Exactly solvable pieces for the spin-1 Heisenberg model on the dice lattice

Spins 1 sit on the infinite dice lattice (the dual of the tiling 3.6.3.6). Its 2D cell has three sites (A, B1, B2), and B1(1,0) is B1 shifted by (1,0) cells. Each cell's six bonds are equivalent, with J = 1: A–B1, A–B1(1,0), A–B1(0,1), A–B2, A–B2(−1,0), A–B2(0,−1).
H = Σ J Sᵢ·Sⱼ counts each bond once, with ħ = 1. Bound the ground-state energy per site, e.

Decimal bounds are rounded outwards (lower ones down, upper ones up). Gaps and percentages come from the printed numbers.

Let c be the mean of ⟨S·S⟩ over the bonds. There are 2 bonds per site, so e = 2c. An operator inequality on a small piece, averaged over its symmetry copies, constrains c in any state. Minimizing e under such constraints gives a lower bound. A piece's sites are numbered as listed, and a sum of spins shares its letter with its quantum number.

Single bonds allow −2 ≤ c ≤ 1, so e ≥ −4, with the optimum c = −2.

Stars.
(a) On the six-arm star {A, B1, B2, B1(1,0), B1(0,1), B2(−1,0), B2(0,−1)}, K = S₂+…+S₇ and T = S₁+K give S₁·K = (1/2)T(T+1) − (1/2)K(K+1) − 1, with minimum −7 at (K, T) = (6, 5) (next −6 at (5, 4), then −5 at (4, 3)). Its six bonds give 6c ≥ −7, which the last optimum's −12 violates.
By (a), e = (1/3)(6c) ≥ −7/3, now at c = −7/6.

Complete multipartite pieces.
(b) On the square {A, A(1,0), B2, B1(1,0)} (opposite corners first), K = S₁+S₂, L = S₃+S₄ and T = K+L give K·L = (1/2)T(T+1) − (1/2)L(L+1) − (1/2)K(K+1), with minimum −6 at (K, L, T) = (2, 2, 0) (next −5 at (2, 2, 1)). Its four bonds give 4c ≥ −6, which the last optimum's −14/3 satisfies.
They gain nothing, as c = −7/6 still satisfies the one inequality kept for these pieces.

Trial states give upper bounds.
Put B1 and B2 down and A up in every cell. Then 6 of 6 bonds are antiparallel, so c = −1 and e ≤ −2.
On each antiparallel bond, with i up and j down, now apply exp(−2iθ SˣᵢSʸⱼ), and write s = sin θ, u = cos θ. These gates commute, and a partner of spin S shortens a site's mean spin by u^(2S). Summing 2S over a site's partners gives m = 12 (A) and 6 (B1, B2). With g = uᵐ⁻¹, a gated bond's ⟨S·S⟩ is multiplied by gᵢgⱼ + s(gᵢ + gⱼ):
  c = −u¹⁶ − su⁵ − su¹¹
At s = 0.12, c ≈ −1.11697 and e ≤ −2.2339.

Each row keeps the pieces above it, except in the last column. Gaps run from the exact fractions above to the −2.2339 of the gated state, relative to its magnitude.
pieces added | inequalities kept for these pieces (the strongest for each left side) | e ≥ | gap | e ≥ from these and single bonds
single bonds | 2 | −4.0000 | 79% | −4.0000
stars | 1 | −2.3334 | 4.5% | −2.3334
complete multipartite pieces | 1 | −2.3334 | 4.5% | −3.0000
The last column also rests on:
  for complete multipartite pieces, e = (1/2)(4c) ≥ −3

So −2.3334 ≤ e ≤ −2.2339.